A Landau-level droplet of five spin-polarized fermions at L = 19 with Coulomb repulsion: bounds from smaller clusters

Five spin-polarized fermions in the plane are restricted to one Landau level, with orbitals of angular momentum 0, 1, 2, … and total angular momentum L = 19, which leaves 23 states. A pair of relative angular momentum m (odd) has the energy V_m = (2m − 1)!!/(2m)!!, which is 1/r in the lowest level, scaled. Bound the least interaction energy E.

Bounds are rounded outwards (lower ones down, upper ones up), the certificate's constant down, and the first term of each S(x) up. Gaps come from the printed numbers.

The energy is Σ V_m n_m, where n_m ≥ 0 is the mean number of pairs with that m, so conditions on the n_m bound it from below. The m of the 10 pairs sum to 5/2 times the part of L that isn't in the centre of mass, so Σ m n_m ≤ 5·19/2 = 47.5, a mean m ≤ 19/4. The optimum, on the convex hull of V_m, is n₃ = 1.25 and n₅ = 8.75, with V₃ = 5/16 and V₅ = 63/256, so E ≥ 1.25·(5/16) + 8.75·(63/256) → 2.54.

The guiding-centre structure factor at wave number √x is a mean square. Averaged over directions, that says S(x) = 2.5 exp(x/2) + Σ n_m L_m(x) ≥ 0, with Laguerre's L_m. With the first term rounded up, that optimum has S(0.7) ≈ 3.55 + 1.25·(−0.422) + 8.75·(−0.573) ≈ −2.0. Imposing it at 19 points up to x = 5 gives 2.75, at n₁ ≈ 0.0309, n₃ ≈ 7.04 and n₉ ≈ 2.93 (rounded afterwards). The rounded certificate is V_m ≥ 0.5015 − 0.035 m + 0.16 L_m(0.8) for m = 1, 3, …, 19, so E ≥ 10·0.5015 − 0.035·47.5 − 0.16·3.73 ≥ 2.75.

Clusters give another bound. Let e_k(M) be the least energy of k particles with angular momentum M. Any k of the five have the same energy per pair as the whole, and a mean internal M ≤ 19(k − 1)/4, so the lower convex hull of e_k over all M ≤ 19 bounds that energy. Only M near the mean are listed, but the hull also takes in the others, bounded by diagonalization or by the hull for k − 1.
k = 3, mean M ≤ 19/2: for M = 5 to 14, e₃ ≥ 1.1916, 1.0056, 1.0056, 0.9651, 0.8085, 0.8085, 0.7785, 0.6986, 0.6986, 0.6823. The hull rests on M = 9 and 12, so E ≥ (10/3)·[(5/6)·0.8085 + (1/6)·0.6986] ≥ 2.63.
k = 4, mean M ≤ 57/4: for M = 10 to 19, e₄ ≥ 2.0142, 2.0142, 1.9015, 1.8523, 1.6933, 1.6933, 1.6519, 1.6131, 1.4733, 1.4733. The hull rests on M = 14 and 18, so E ≥ (10/6)·[(15/16)·1.6933 + (1/16)·1.4733] ≥ 2.79.

From above, the best single configuration, in the orbitals 1, 3, 4, 5, 6, has n₁, n₃, …, n₁₅ ≈ 2.84, 1.76, 2.32, 1.45, 1.19, 0.45, 0, 0 and, from all its unrounded n_m, E ≤ 3.14. Diagonalization gives 2.19, 2.23, 2.55, 1.59, 0.73, 0.49, 0.20, 0.003 and E ≤ 3.01.
bound | largest matrix | E ≥ | gap/3.01 | time
pairs | 1 | 2.54 | 16% | –
pairs and S(x) | 1 | 2.75 | 8.6% | 3 ms
k = 3 | 16 | 2.63 | 13% | 10 ms
k = 4 | 39 | 2.79 | 7.3% | 20 ms

For L = 16 to 21, the best of these methods, rerun at each L, put E in [3.08, 3.30], [2.98, 3.20], [2.88, 3.04], [2.79, 3.01], [2.73, 2.87], [2.66, 2.87].